Two-electron density-matrix bounds for triplet TeF⁺ at 3.8 Å, (12e, 8o)

The bond is stretched from 1.88 to 3.8 Å. H is the Coulomb Hamiltonian of 12 electrons in the 8 natural orbitals of a ³A₂ CASSCF/def2-SVP (core potential on Te) solution, with 10 inner orbitals (5 a₁, 1 a₂, 2 b₁, 2 b₂) kept full. This finite model is defined by its integrals in double precision, and its lower bounds say nothing about the continuum.

Orbitals (C2v labels; main atomic weights):
1 (a₁): mainly s (σ); F 2s 61%, Te 5s 38%
2 (b₁), 3 (b₂): F 2pπ
4 (a₁): mainly s (σ); Te 5s 59%, F 2s 39%
5 (a₁): σ; F 2p 50%, Te 5p 49%
6 (b₁), 7 (b₂): Te 5pπ
8 (a₁): σ*; Te 5p 50%, F 2p 49%

The determinant Φ with occupations |22222110⟩ and unpaired spins up lies at −365.7303 hartree. E is H's lowest triplet eigenvalue, in millihartree (mEh) from there, and −E will be called the correlation energy. How closely does each positivity condition bound E, and what does it forbid?

Energy bounds are rounded outwards (lower ones down, upper ones up). The gaps and percentages that follow come from the printed numbers, and are rounded up where marked ≤ and down where marked ≥.

⟨H⟩ is linear in the one- and two-electron density matrices (the moments), so its minimum under conditions that every state obeys is a lower bound, here certified in interval arithmetic. The minimizing moments are called the optimum. With annihilators a, occupations n = a†a and their total N, ⟨B†B⟩ ≥ 0 for any linear combination B of monomials aa (D), a†a† (Q) or a†a (G). For aaa (T1) or a†aa (T2), the three-electron terms cancel in ⟨B†B + BB†⟩ ≥ 0. With S_z = S = 1, the sum rules are ⟨X(N↑ − 7)⟩ = ⟨X(N↓ − 5)⟩ = ⟨XS₊⟩ = 0 for X = 1 or a†a. They fix 21 ↑↑, 35 ↑↓ and 10 ↓↓ electron pairs, and 0, 3 and 3 hole pairs. The 876 distinct moments fill blocks of these sizes.
operators | A₁ | A₂ | B₁ | B₂
D, Q, ΔS_z = 0 | 24 | 8 | 16 | 16
D, Q, ΔS_z = ±1 | 8 | 4 | 8 | 8
G, ΔS_z = 0 | 48 | 16 | 32 | 32
G, ΔS_z = ±1 | 24 | 8 | 16 | 16
T1, ΔS_z = ±1/2 | 64 | 48 | 56 | 56
T1, ΔS_z = ±3/2 | 12 | 16 | 14 | 14
T2, ΔS_z = ±1/2 | 224 | 144 | 184 | 184
T2, ΔS_z = ±3/2 | 64 | 48 | 56 | 56

Full CI (96 ³A₂ functions) gives a state Ψ with the leading weights |22222110⟩ 0.365, |22221111⟩ 0.328, |22220112⟩ 0.307 and occupations 2.000, 2.000, 2.000, 2.000, 1.058, 1.000, 1.000, 0.942. With such a weight, Φ may lie well above the Hartree–Fock determinant, which would make relative gaps look smaller. Ψ proves E ≤ −261.8723 and is numerically exact, so a lower bound's gap to that is its own slack. Among cheaper upper bounds, CISD (47 functions) gives −261.8713 and CISDT (84 functions) gives −261.8723, with excitations counted by orbital occupations.

In the ladder, Pauli caps each spin orbital at one electron. An eigenvalue is the least value of a condition's mean square over B with coefficients of norm 1, and the last column has those below −10⁻⁵ of the next two conditions, at each optimum.
conditions | E ≥ | gap | gap over −E | seconds | eigenvalues
D | −18104 | 17842.1277 | 6813% | 0.2 | Q −5.0, G −31
D+Pauli | −13258 | 12996.1277 | 4963% | 0.3 | Q −1.0, G −9.3
DQ | −656 | 394.1277 | 151% | 0.4 | G −0.93, T1 −0.50
DG | −359.1 | 97.2277 | 37% | 0.5 | Q −0.40, T1 −0.28
DQG | −261.8783 | 0.0060 | 0.0023% | 0.7 | T2 −0.00002
DQG+T1 | −261.8781 | 0.0058 | 0.0022% | 1.2 | T2 −0.00002
DQG+T2 | −261.8725 | 0.0002 | ≤ 0.000077% | 7.2 | –
DQG+T1+T2 | −261.8725 | 0.0002 | ≤ 0.000077% | 7.8 | –

D alone lets orbital 1 [mainly s (σ)] hold 5.89 electrons, and Pauli closes 27% of the D gap.

The D+Pauli optimum violates Q, for example on orbitals 4 [mainly s (σ)] and 6 [Te 5pπ]. For B = a†₄↑a†₆↑, B†B = (1−n₄↑)(1−n₆↑) = 1 − n₄↑ − n₆↑ + n₄↑n₆↑ has the rounded mean 0.000 in Ψ, but −0.872 in that optimum. In all, Q closes 97% of the D+Pauli gap. Imposing this inequality alone gains next to nothing. All of Q on these 2 orbitals gives E ≥ −13244, or 0.1% of the gain from Q.

The DQ optimum violates G, for example on orbitals 2 [F 2pπ] and 7 [Te 5pπ]. For B = a†₇↑a₂↓, B†B = n₂↓(1−n₇↑) = n₂↓ − n₂↓n₇↑ has the mean 0.082 in Ψ, but −0.249 in that optimum. In all, G closes 99.998% of the DQ gap. Imposing this inequality alone gains next to nothing. All of G on these 2 orbitals gains next to nothing.

The DG optimum violates Q, for example on orbital 2 [F 2pπ]. For B = a†₂↑a†₂↓, B†B = (1−n₂↑)(1−n₂↓) = 1 − n₂↑ − n₂↓ + n₂↑n₂↓ has the rounded mean 0.000 in Ψ, but −0.110 in that optimum. In all, Q closes 99.99% of the DG gap. Imposing this inequality alone gives E ≥ −346.7, or 13% of the gain from Q.

T1 closes 3.3% of the DQG gap.

T2 closes 97% of the DQG gap. Its eigenvalue −0.00002 at that optimum belongs to B = 0.29 a†₈↑a₈↓a₅↑ + 0.28 n₄↓a₈↓ − 0.24 n₂↓a₈↓ − 0.24 n₃↓a₈↓ + 0.23 n₆↓a₈↓ + …

T2 closes 97% of the DQG+T1 gap. Its eigenvalue −0.00002 at that optimum belongs to B = 0.31 n₄↓a₈↓ + 0.28 a†₈↑a₈↓a₅↑ − 0.25 n₂↓a₈↓ − 0.25 n₃↓a₈↓ + 0.23 n₆↓a₈↓ + …

The optima's moments, here and above, are uncertified. In this selection, n with no arrow counts both spins, and S is an orbital's spin.
rounded mean of | Ψ | DQG+T1+T2 | DQG+T1 | DQG | DQ
n₁ | 2.000 | 2.000 | 2.000 | 2.000 | 1.997
n₂, n₃ | 2.000 | 2.000 | 2.000 | 2.000 | 1.500
n₄ | 2.000 | 2.000 | 2.000 | 2.000 | 1.995
n₅ | 1.058 | 1.058 | 1.059 | 1.059 | 1.267
n₆, n₇ | 1.000 | 1.000 | 1.000 | 1.000 | 1.250
n₈ | 0.942 | 0.942 | 0.941 | 0.941 | 1.241
a†₈↑a†₈↓a₅↓a₅↑ | −0.335 | −0.335 | −0.335 | −0.335 | −0.123
S₆·S₇ | 0.250 | 0.250 | 0.250 | 0.250 | 0.000
S₅·S₆ | −0.082 | −0.082 | −0.082 | −0.082 | −0.153

So −261.8725 ≤ E ≤ −261.8723. CISD provably holds at least 261.8713/261.8783 ≥ 99.9% of the correlation energy by DQG, and 261.8713/261.8725 ≥ 99.9% by DQG+T1+T2.